# Onsager's bound, improved by the squares of the random-phase approximation: 4 electrons in 3 orbitals of thioformamide

Thioformamide (CH₃NS, SMILES NC=S). Bond lengths in Å: N–C 1.34; N–H4 1.01. We keep 4 electrons in 3 localized RHF/cc-pVDZ orbitals, and freeze the other 28. Filled in the mean field: 1 = σ(N–H4), 2 = π(N–C). Empty: 3 = σ*(N–H4).

H = Σ h_pq E_pq + ½ Σ (pq|rs) (E_pq E_rs − δ_qr E_ps), where E_pq = a†_p↑ a_q↑ + a†_p↓ a_q↓. It is defined by these rounded integrals, in millihartree, with h_pq = h_qp and (pq|rs) = (qp|rs) = (rs|pq). Any others are zero.
h11 = −2663, h22 = −2093, h33 = −1563, h13 = −282
(11|11) = 783, (11|22) = 527, (11|33) = 682, (22|22) = 584, (22|33) = 476, (33|33) = 666
(12|12) = 43, (13|13) = 165, (23|23) = 20
(11|13) = 61, (22|13) = 122, (33|13) = 9
(12|23) = 23

Proved bounds are rounded outwards, the gaps between them come from the printed numbers, and a number after “at most” is rounded up. Means, estimates and other approximate numbers below are rounded one at a time, so a list of them can miss its exact total in the last digit, and one that shows as zero may just be small. The bounds and gains that are used to compare choices come from unrounded coefficients, so a proof with rounded ones can differ from them. Choices that are combined are tuned again together, so their gains do not simply add.

The aim is to bound the lowest energy E of 4 electrons from below, by writing H as nonnegative operators plus a one-electron operator. Write E12 for E_pq with p = 1 and q = 2, n1 = E11, T12 = E12 + E21 and |A|² = A†A.

## The repulsion as a sum of squares

Measure the densities from their mean-field values: δn1 = n1 − 2, δn2 = n2 − 2 and δn3 = n3. Let X_pq be δn_p for p = q and T_pq for p < q, and W = ½ Σ (pq|rs) X_pq X_rs, summed over p ≤ q and r ≤ s. Then H − W = Σ h_pq E_pq + J − S. Here J is the mean field's Hartree potential less its Hartree energy, and S = ½ Σ (pr|rq) E_pq is the self-interaction:
J = −4842 + 2620 n1 + 2222 n2 + 2316 n3 + 366 T13
S = 495.5 n1 + 323.5 n2 + 425.5 n3 + 46.5 T13

Completing the square in each X in turn (a Cholesky factorization) writes W as a sum of squares of Hermitian operators, whose weights are all positive: δn1 392, δn2 115, δn3 35, T12 22, T13 48, T23 3.8. Dropping W, as Onsager did, leaves
H ≥ −4842 − 538.5 n1 − 194.5 n2 + 327.5 n3 + 37.5 T13
A one-electron operator is least when the lowest eigenvectors of its matrix are filled with two electrons each. Its eigenvalues, rounded down, are −540.2, −194.5 and 329.1, so E ≥ −4842 − 2·540.2 − 2·194.5 = −6311.4. Here and below, weights and slacks are shown rounded, but the weights' signs and the bounds on the eigenvalues were checked in exact arithmetic.

## A trial state

H is small enough to diagonalize numerically, so we use the ground state and its energy to choose a short trial state, allowing up to seven configurations and 26 determinants in all. For an upper bound, mix these configurations, where |220⟩ means a†_1↑ a†_1↓ a†_2↑ a†_2↓ acting on the vacuum, and so on:
φ1 = |220⟩
φ2 = |022⟩
The determinant |220⟩ has the energy −2·2663 − 2·2093 + 783 + 584 + 4·527 − 2·43 = −6123. By the Slater–Condon rules, the lower triangle of ⟨φi|H + 6123|φj⟩ is
φ1: 0
φ2: 165, 1925
Take ψ = 50 φ1 − 4 φ2. Then ⟨ψ|H + 6123|ψ⟩ = −35200 and ⟨ψ|ψ⟩ = 2516, so E ≤ −6123 − 35200/2516 ≤ −6136.9.

## Where the slack is

Dropping W treats every X as if it could stay at zero. But in |220⟩ a transition density T_ia, from an orbital i to an emptier orbital a, has ⟨T_ia²⟩ = n_i − n_a, so the loss should be near ½ Σ (n_i − n_a)(ia|ia) = 165 + 20 = 185. The bounds are in fact about 174.5 apart, of which ⟨W⟩ in ψ is 160.0, and 14.4 is the one-electron operator's mean in ψ above its minimum. Rounding accounts for the remaining 0.1.

## Squares that nearly vanish on the ground state

The de-excitation E_ia gives zero on the mean-field state, so a square built around it wastes little. With a little T_ia added, w E_ia + c T_ia = (w + c) E_ia + c E_ai has the form of an annihilation operator of the random-phase approximation. For any C = Σ c_pq X_pq and w > 0,
|w E_ia + C|²/w = w E_ai E_ia + ½ (T_ia C + C T_ia) + C²/w + ½ [E_ai − E_ia, C].
The two middle terms come out of W. The commutator is a one-electron operator, by [E_pq, E_rs] = δ_qr E_ps − δ_ps E_rq. The first term has to be paid for by the gap between the two orbitals' levels, which are the coefficients of n_i and n_a in the bound on H above. The operator E_ai E_ia is at most 2, and vanishes if a is empty or i is full, so for any split w = u + v with u, v ≥ 0,
2u (2 − n_i) + 2v n_a − w E_ai E_ia ≥ 0.
Subtracting this from H raises level i by 2u and lowers level a by 2v. For an estimate take C = c T_ia alone. It uses up the term ½ K T_ia² of W, where K = (ia|ia), when c + c²/w = K/2, and its commutator c (n_a − n_i) then gains c for each electron that i has more than a. The levels meet when 2w + 2c reaches their gap Δ, which gives c = KΔ/(2K + 2Δ).

| excitation i → a | K | Δ | c | w | estimated gain |
| --- | --- | --- | --- | --- | --- |
| 1 → 3 | 165 | 866 | 69.3 | 364 | 139 |
| 2 → 3 | 20 | 522 | 9.6 | 251 | 19 |

Excitations that share an orbital have to share its distance from the Fermi level, so begin with the best set that share none, leaving out any that gains under a tenth as much as the largest. That is 1 → 3 alone, for an estimated gain of 139. Once T_ia² is used up, W can stay positive only if its other terms with T_ia go too. So each further X_pq enters C with about (ia|pq)/(1 + 2c/w), less whatever any other squares already take of that coupling. Since all the levels have to fit around one Fermi level, we take w and its split into u and v from a numerical optimization of every coefficient, and then tune them to suit this rule for C.

For 1 → 3 take u = 160 and v = 140:
640 − 320 n1 + 280 n3 − 300 E31E13 ≥ 0
|300 E13 + C13|²/300 ≥ 0, with C13 = 67.3 T13 + 42 δn1 + 84 δn2 + 6 δn3
½ [E31 − E13, C13] = −67.3 n1 + 67.3 n3 + 18 T13

Subtract all these nonnegative operators from H. An exact Cholesky factorization confirms that what remains of W is still a sum of squares. Its terms in the T_ia² are roughly
0.10 T13² + 10 T23²
Dropping it leaves
H ≥ −5482 − 151.2 n1 − 194.5 n2 − 19.8 n3 + 19.5 T13
Its eigenvalues, rounded down, are −194.5, −154.1 and −17, so E ≥ −5482 − 2·194.5 − 2·154.1 = −6179.2.

The lower bound is at most 42.3 below the upper bound. Evaluating each nonnegative part in ψ shows where that slack lies.

| part | slack |
| --- | --- |
| the bound on E31E13 | 3.8 |
| the square for 1 → 3 | 9.6 |
| what remains of W | 21.3 |
| the one-electron part | 7.5 |
| rounding of the total and of the rows above | 0.1 |

## What to add next

- A square for another excitation takes its exchange integral out of W, but competes for the same gaps.
- The bound on E_ai E_ia is loose when both electrons have moved from i to a. Squares of pair operators can put that slack to use. A plain square leaves a loss of K − 2c = K²/(K + Δ), which is roughly twice the pair's true correlation energy, so they should win back about half of that.
- Any sum q of the δn is an integer, so q(q + 1) ≥ 0 and q(q − 1) ≥ 0. Subtracting a multiple of the first spends some of W to lower those orbitals' levels, and of the second to raise them, which can leave more room for u and v.
- A leftover term in T_ia lets the one-electron part mix i and a without paying any repulsion. Centring the squares on another density adds that density's potential, which can cancel the term.

With every coefficient optimized numerically, the inequalities used so far would give about −6178.0. The table has a selection of candidates. The last column is how much each candidate would add to that, optimized in the same way (computed, not proved).

| candidate | evidence | gain |
| --- | --- | --- |
| a square for 2 → 3 | what remains of W's T23² term is 20 in ψ, and level 3 is now 175 above level 2 | 24.9 |
| pair squares for 1 → 3 | ½ K²/(K + Δ) ≈ 13.2 | 13.4 |
| a downward shift of levels 1 and 3 | now at −151 and −20 | 0.0 |
| an upward shift of levels 1 and 3 | now at −151 and −20 | 0.0 |
| new centres | T13 has the coefficient 20, and level 3 is now 131 above level 1 | 8.2 |

Go through the best candidates in order of gain, keeping each that still adds enough to those already kept, up to three now and two more in a second and last round. What counts as enough is set afresh in each round, from its best gain and the distance to the upper bound. Take a square for 2 → 3 and pair squares for 1 → 3, for a bound of about −6140.8. We also tried new centres on top of the two taken, but the gain was only 1.2.

After that the others would add: a downward shift of levels 1 and 3, 0.0; an upward shift of levels 1 and 3, 0.3; new centres, 1.2.

Take new centres as well, for a bound of about −6139.6.

## The improved proof

Start again from Onsager's form of H, with new weights and with operators D in place of the C. The weights are found as before, and the D follow the same rule as the C. With that rule and the rounding, the proof can fall short of the optimized bound.

With the pair operator P_p = a_p↓ a_p↑, the bound on E_ai E_ia still holds after subtracting 2u |P_i†|² + 2v |P_a|². Put in their place 2u |P_i† + t P_a†|² + 2v |P_a + t P_i|², which nearly vanish if −t is near the amplitude for moving the pair from i to a. Since 2 (P_a†P_i + P_i†P_a) = T_ia² − 2 E_ai E_ia + n_a − n_i, 2|P_i|² ≤ n_i and 2|P_a†|² ≤ 2 − n_a, that gives
2u (2 − n_i) + 2v n_a + ½ s (T_ia² + n_a − n_i) + u t² (2 − n_a) + v t² n_i − w E_ai E_ia ≥ 0,
where s = 2 (u + v) t and w = u + v + s. We round u t² and v t² up.

For 1 → 3 take u = 350, v = 0 and s = 67, so that t ≈ 0.10:
1406.6 − 733.5 n1 + 30.2 n3 + 33.5 T13² − 417 E31E13 ≥ 0
|417 E13 + D13|²/417 ≥ 0, with D13 = 44.2 T13 + 50 δn1 + 101 δn2 + 7 δn3
½ [E31 − E13, D13] = −44.2 n1 + 44.2 n3 + 21.5 T13

For 2 → 3 take u = 215 and v = 0:
860 − 430 n2 − 215 E32E23 ≥ 0
|215 E23 + D23|²/215 ≥ 0, with D23 = 9.5 T23 + 21 T12
½ [E32 − E23, D23] = −9.5 n2 + 9.5 n3 + 10.5 T13

To recentre, replace each X by X − x in the D and in what remains of W, and each E_ia in its square by E_ia − x_ia/2. These squares stay nonnegative, and the commutators don't change. The x are tuned numerically along with the weights, and x_ia tends to have the opposite sign to the leftover coefficient of T_ia:
−0.02 for T13
The old squares minus the new ones is linear in the X, and joins the one-electron part. It is Σ (pq|rs) x_pq (X_rs − ½ x_rs) + ½ Σ (w − 2s) x_ia (T_ia − ½ x_ia). That comes to
7.2587 − 1.22 n1 − 2.44 n2 − 0.18 n3 − 6.13 T13

Subtract all these nonnegative operators from H. An exact Cholesky factorization confirms that what remains of W is still a sum of squares. Its terms in the T_ia² are roughly
0.12 T13² + 0.080 T23²
Dropping it leaves
H ≥ −7101.3413 + 237.98 n1 + 242.56 n2 + 243.42 n3 − 0.63 T13
Its eigenvalues, rounded down, are 237.9, 242.5 and 243.4, so E ≥ −7101.3413 + 2·237.9 + 2·242.5 = −6140.5413.

The lower bound is at most 3.7 below the upper bound. Evaluating each nonnegative part in ψ shows where that slack lies.

| part | slack |
| --- | --- |
| the bound on E31E13 | 0.4 |
| the square for 1 → 3 | 0.4 |
| the bound on E32E23 | 0.0 |
| the square for 2 → 3 | 0.9 |
| what remains of W | 1.6 |
| the one-electron part | 0.3 |
| rounding of the total and of the rows above | 0.1 |

## Result

So, rounding outwards, −6140.6 ≤ E ≤ −6136.9 is proved for this Hamiltonian. The window is 3.7 millihartree wide, against the 13.9 by which the upper bound lies below the mean-field determinant. Diagonalizing in floating point gives E ≈ −6137.3, which isn't part of the proof.

# The same method for one C–C σ bond and one C–H σ bond of azetidine with its C4–H11 bond stretched to 1.25 Å

Azetidine (C₃H₇N, SMILES C1CNC1, with its heavy atoms numbered from the left), with its C4–H11 bond stretched from 1.09 to 1.25 Å. Bond lengths in Å: C1–C4 1.53; C4–H10 1.10. We keep 4 electrons in 4 delocalized RHF/6-31G orbitals, named by their main parts, and freeze the other 28. Filled in the mean field: 1 = σ(C1–C4) + σ(C4–H10), 2 = σ(C1–C4) − σ(C4–H10). Empty: 3 = σ*(C1–C4), 4 = σ*(C4–H10).

H = Σ h_pq E_pq + ½ Σ (pq|rs) (E_pq E_rs − δ_qr E_ps), where E_pq = a†_p↑ a_q↑ + a†_p↓ a_q↓. It is defined by these rounded integrals, in millihartree, with h_pq = h_qp and (pq|rs) = (qp|rs) = (rs|pq). Any others are zero.
h11 = −2303, h22 = −2014, h33 = −1302, h44 = −1262, h12 = 10, h13 = 204, h14 = −111, h23 = 63, h24 = 113, h34 = 29
(11|11) = 597, (11|22) = 524, (11|33) = 542, (11|44) = 516, (22|22) = 523, (22|33) = 489, (22|44) = 522, (33|33) = 598, (33|44) = 430, (44|44) = 620
(12|12) = 141, (13|13) = 102, (14|14) = 64, (23|23) = 77, (24|24) = 109, (34|34) = 35
(11|12) = 6, (11|13) = −77, (11|14) = 46, (11|23) = −7, (11|24) = −28, (11|34) = −19, (22|12) = −16, (22|13) = −38, (22|14) = 16, (22|23) = −25, (22|24) = −32, (33|12) = 93, (33|13) = −35, (33|14) = 62, (33|23) = 32, (33|24) = −57, (33|34) = 26, (44|12) = −105, (44|13) = −73, (44|14) = −6, (44|23) = −73, (44|24) = −10, (44|34) = −35
(12|13) = 23, (12|14) = 26, (12|23) = 50, (12|24) = −32, (12|34) = 46, (13|14) = −28, (13|23) = 60, (13|24) = 44, (13|34) = 19, (14|23) = 15, (14|24) = −62, (14|34) = 8, (23|24) = 19, (23|34) = 9, (24|34) = −33

The aim is to bound the lowest energy E of 4 electrons from below, by writing H as nonnegative operators plus a one-electron operator.

## The repulsion as a sum of squares

Measure the densities from their mean-field values: δn1 = n1 − 2, δn2 = n2 − 2, δn3 = n3 and δn4 = n4. Then H − W = Σ h_pq E_pq + J − S.
J = −4336 + 2242 n1 + 2094 n2 + 2062 n3 + 2076 n4 − 20 T12 − 230 T13 + 124 T14 − 64 T23 − 120 T24 − 38 T34
S = 452 n1 + 425 n2 + 406 n3 + 414 n4 − 6 T12 − 27 T13 + 13.5 T14 − 1.5 T23 − 3.5 T24 − 9 T34

Completing the square in each X in turn (a Cholesky factorization) writes W as a sum of squares of Hermitian operators, whose weights are all positive: δn1 299, δn2 32, δn3 52, δn4 36, T12 15, T13 31, T14 17, T23 2.7, T24 4.7, T34 0.44. Dropping W, as Onsager did, leaves
H ≥ −4336 − 513 n1 − 345 n2 + 354 n3 + 400 n4 − 4 T12 + T13 − 0.5 T14 + 0.5 T23 − 3.5 T24
Its eigenvalues, rounded down, are −513.1, −345, 354 and 400, so E ≥ −4336 − 2·513.1 − 2·345 = −6052.2.

## A trial state

H is small enough to diagonalize numerically, so we use the ground state and its energy to choose a short trial state, allowing up to seven configurations and 26 determinants in all. For an upper bound, mix these configurations, where |↑↓02⟩ means a†_1↑ a†_2↓ a†_4↑ a†_4↓ acting on the vacuum, and so on:
φ1 = |2200⟩
φ2 = |2002⟩
φ3 = |0220⟩
φ4 = |↑↓02⟩ − |↓↑02⟩
φ5 = |↑↓20⟩ − |↓↑20⟩
φ6 = |2020⟩
φ7 = |↑↑↓↓⟩ + |↑↓↑↓⟩ − 2|↑↓↓↑⟩ − 2|↓↑↑↓⟩ + |↓↑↓↑⟩ + |↓↓↑↑⟩
The determinant |2200⟩ has the energy −2·2303 − 2·2014 + 597 + 523 + 4·524 − 2·141 = −5700. By the Slater–Condon rules, the lower triangle of ⟨φi|H + 5700|φj⟩ is
φ1: 0
φ2: 109, 1723
φ3: 102, 0, 1991
φ4: 124, −264, 0, 4094
φ5: −120, 0, 240, 70, 3850
φ6: 77, 35, 141, 0, 284, 1649
φ7: −264, 12, 12, −264, 384, 276, 22734
Take ψ = 100 φ1 − 7 φ2 − 5 φ3 − 3 φ4 + 4 φ5 − 5 φ6 + φ7. Then ⟨ψ|H + 5700|ψ⟩ = −280813 and ⟨ψ|ψ⟩ = 10161, so E ≤ −5700 − 280813/10161 ≤ −5727.6.

## Where the slack is

Dropping W treats every X as if it could stay at zero. But in |2200⟩ a transition density T_ia, from an orbital i to an emptier orbital a, has ⟨T_ia²⟩ = n_i − n_a, so the loss should be near ½ Σ (n_i − n_a)(ia|ia) = 102 + 64 + 77 + 109 = 352. The bounds are in fact about 324.6 apart, of which ⟨W⟩ in ψ is 299.7, and 24.9 is the one-electron operator's mean in ψ above its minimum.

## Squares that nearly vanish on the ground state

| excitation i → a | K | Δ | c | w | estimated gain |
| --- | --- | --- | --- | --- | --- |
| 1 → 3 | 102 | 867 | 45.6 | 388 | 91 |
| 1 → 4 | 64 | 913 | 30 | 427 | 60 |
| 2 → 3 | 77 | 699 | 34.7 | 315 | 69 |
| 2 → 4 | 109 | 745 | 47.5 | 325 | 95 |

Excitations that share an orbital have to share its distance from the Fermi level, so begin with the best set that share none, leaving out any that gains under a tenth as much as the largest. That is 1 → 3 and 2 → 4, for an estimated gain of 186. Once T_ia² is used up, W can stay positive only if its other terms with T_ia go too. So each further X_pq enters C with about (ia|pq)/(1 + 2c/w), less whatever any other squares already take of that coupling.

For 1 → 3 take u = 160 and v = 70:
640 − 320 n1 + 140 n3 − 230 E31E13 ≥ 0
|230 E13 + C13|²/230 ≥ 0, with C13 = 42.1 T13 − 55 δn1 − 26 δn2 − 22 δn3 − 53 δn4 + 19 T12 − 16 T14 + 43 T23 + 15.2 T24 + 16 T34
½ [E31 − E13, C13] = −42.1 n1 + 42.1 n3 − 21.5 T12 − 16.5 T13 − 8 T14 + 9.5 T23 − 8 T34

For 2 → 4 take u = 110 and v = 150:
440 − 220 n2 + 300 n4 − 260 E42E24 ≥ 0
|260 E24 + C24|²/260 ≥ 0, with C24 = 45.5 T24 − 15 δn1 − 21 δn2 − 40 δn3 − 2 δn4 − 26 T12 + 17.2 T13 − 44 T14 + 10 T23 − 26 T34
½ [E42 − E24, C24] = −45.5 n2 + 45.5 n4 + 22 T12 − 13 T14 + 13 T23 − 9.5 T24 + 5 T34

Subtract all these nonnegative operators from H. An exact Cholesky factorization confirms that what remains of W is still a sum of squares. Its terms in the T_ia² are roughly
0.056 T13² + 23 T14² + 30 T23² + 0.033 T24²
Dropping it leaves
H ≥ −5416 − 150.9 n1 − 79.5 n2 + 171.9 n3 + 54.5 n4 − 4.5 T12 + 17.5 T13 + 20.5 T14 − 22 T23 + 6 T24 + 3 T34
Its eigenvalues, rounded down, are −154.1, −81.5, 56.6 and 174.8, so E ≥ −5416 − 2·154.1 − 2·81.5 = −5887.2.

The lower bound is at most 159.6 below the upper bound.

| part | slack |
| --- | --- |
| the bound on E31E13 | 3.7 |
| the square for 1 → 3 | 16.3 |
| the bound on E42E24 | 5.4 |
| the square for 2 → 4 | 14.3 |
| what remains of W | 102.4 |
| the one-electron part | 17.5 |

## What to add next

With every coefficient optimized numerically, the inequalities used so far would give about −5881.9. The table has a selection of candidates. The last column is how much each candidate would add to that, optimized in the same way (computed, not proved).

| candidate | evidence | gain |
| --- | --- | --- |
| a square for 1 → 4 | what remains of W's T14² term is 46 in ψ, and level 4 is now 205 above level 1 | 42.2 |
| a square for 2 → 3 | what remains of W's T23² term is 54 in ψ, and level 3 is now 251 above level 2 | 55.5 |
| pair squares for 1 → 3 | ½ K²/(K + Δ) ≈ 5.4 | 4.9 |
| pair squares for 2 → 4 | ½ K²/(K + Δ) ≈ 7.0 | 4.8 |
| a downward shift of level 2 | now at −80 | 0.1 |
| an upward shift of level 4 | now at 55 | 0.2 |
| new centres | T14 has the coefficient 21, and level 4 is now 205 above level 1 | 3.9 |

Take a square for 2 → 3 and a square for 1 → 4, for a bound of about −5785.0.

After that the others would add: pair squares for 1 → 3, 5.7; pair squares for 2 → 4, 6.2; a downward shift of level 2, 0.3; an upward shift of level 4, 0.6; new centres, 0.4.

Take pair squares for 2 → 4 as well, for a bound of about −5778.8.

## The improved proof

Start again from Onsager's form of H, with new weights and with operators D in place of the C.

For 1 → 3 take u = 140 and v = 62:
560 − 280 n1 + 124 n3 − 202 E31E13 ≥ 0
|202 E13 + D13|²/202 ≥ 0, with D13 = 39.4 T13 − 53 δn1 − 22 δn2 − 23 δn3 − 45 δn4 + 14 T12 − 11.4 T14 + 24.5 T23 + 15.1 T24 + 16 T34
½ [E31 − E13, D13] = −39.4 n1 + 39.4 n3 − 12.25 T12 − 15 T13 − 8 T14 + 7 T23 − 5.7 T34

For 2 → 4 take u = 62, v = 110 and s = 33, so that t ≈ 0.10:
249.2 − 139.4 n2 + 235.9 n4 + 16.5 T24² − 205 E42E24 ≥ 0
|205 E24 + D24|²/205 ≥ 0, with D24 = 29.7 T24 − 10 δn1 − 20 δn2 − 36 δn3 − δn4 − 26 T12 + 15.3 T13 − 28.5 T14 + 7.4 T23 − 27 T34
½ [E42 − E24, D24] = −29.7 n2 + 29.7 n4 + 14.25 T12 − 13 T14 + 13.5 T23 − 9.5 T24 + 3.7 T34

For 2 → 3 take u = 63 and v = 89:
252 − 126 n2 + 178 n3 − 152 E32E23 ≥ 0
|152 E23 + D23|²/152 ≥ 0, with D23 = 29.1 T23 + 3 δn1 − 14 δn2 + 26 δn3 − 44 δn4 + 34 T12 + 18.4 T13 + 7.8 T14 + 5.5 T24 + 5 T34
½ [E32 − E23, D23] = −29.1 n2 + 29.1 n3 − 9.2 T12 + 17 T13 − 20 T23 − 2.5 T24 + 2.75 T34

For 1 → 4 take u = 71 and v = 57:
284 − 142 n1 + 114 n4 − 128 E41E14 ≥ 0
|128 E14 + D14|²/128 ≥ 0, with D14 = 22.8 T14 + 27 δn1 + 7 δn2 + 34 δn3 − 5 δn4 + 13 T12 − 7.2 T13 + 6.6 T23 − 17.8 T24 + T34
½ [E41 − E14, D14] = −22.8 n1 + 22.8 n4 + 8.9 T12 − 0.5 T13 + 16 T14 + 6.5 T24 − 3.6 T34

Subtract all these nonnegative operators from H. An exact Cholesky factorization confirms that what remains of W is still a sum of squares. Its terms in the T_ia² are roughly
0.14 T13² + 0.13 T14² + 0.25 T23² + 0.19 T24²
Dropping it leaves
H ≥ −5681.2 − 28.8 n1 − 20.8 n2 − 16.5 n3 − 2.4 n4 − 5.7 T12 − 0.5 T13 + 4.5 T14 + 2 T24 + 2.85 T34
Its eigenvalues, rounded down, are −32.7, −18, −16.9 and −1.2, so E ≥ −5681.2 − 2·32.7 − 2·18 = −5782.6.

The lower bound is at most 55.0 below the upper bound.

| part | slack |
| --- | --- |
| the bound on E31E13 | 3.2 |
| the square for 1 → 3 | 10.2 |
| the bound on E42E24 | 2.3 |
| the square for 2 → 4 | 7.0 |
| the bound on E32E23 | 4.5 |
| the square for 2 → 3 | 7.4 |
| the bound on E41E14 | 3.0 |
| the square for 1 → 4 | 11.3 |
| what remains of W | 3.4 |
| the one-electron part | 2.7 |

## Result

So −5782.6 ≤ E ≤ −5727.6 is proved for this Hamiltonian. The window is 55.0 millihartree wide, against the 27.6 by which the upper bound lies below the mean-field determinant. Diagonalizing in floating point gives E ≈ −5731.2, which isn't part of the proof.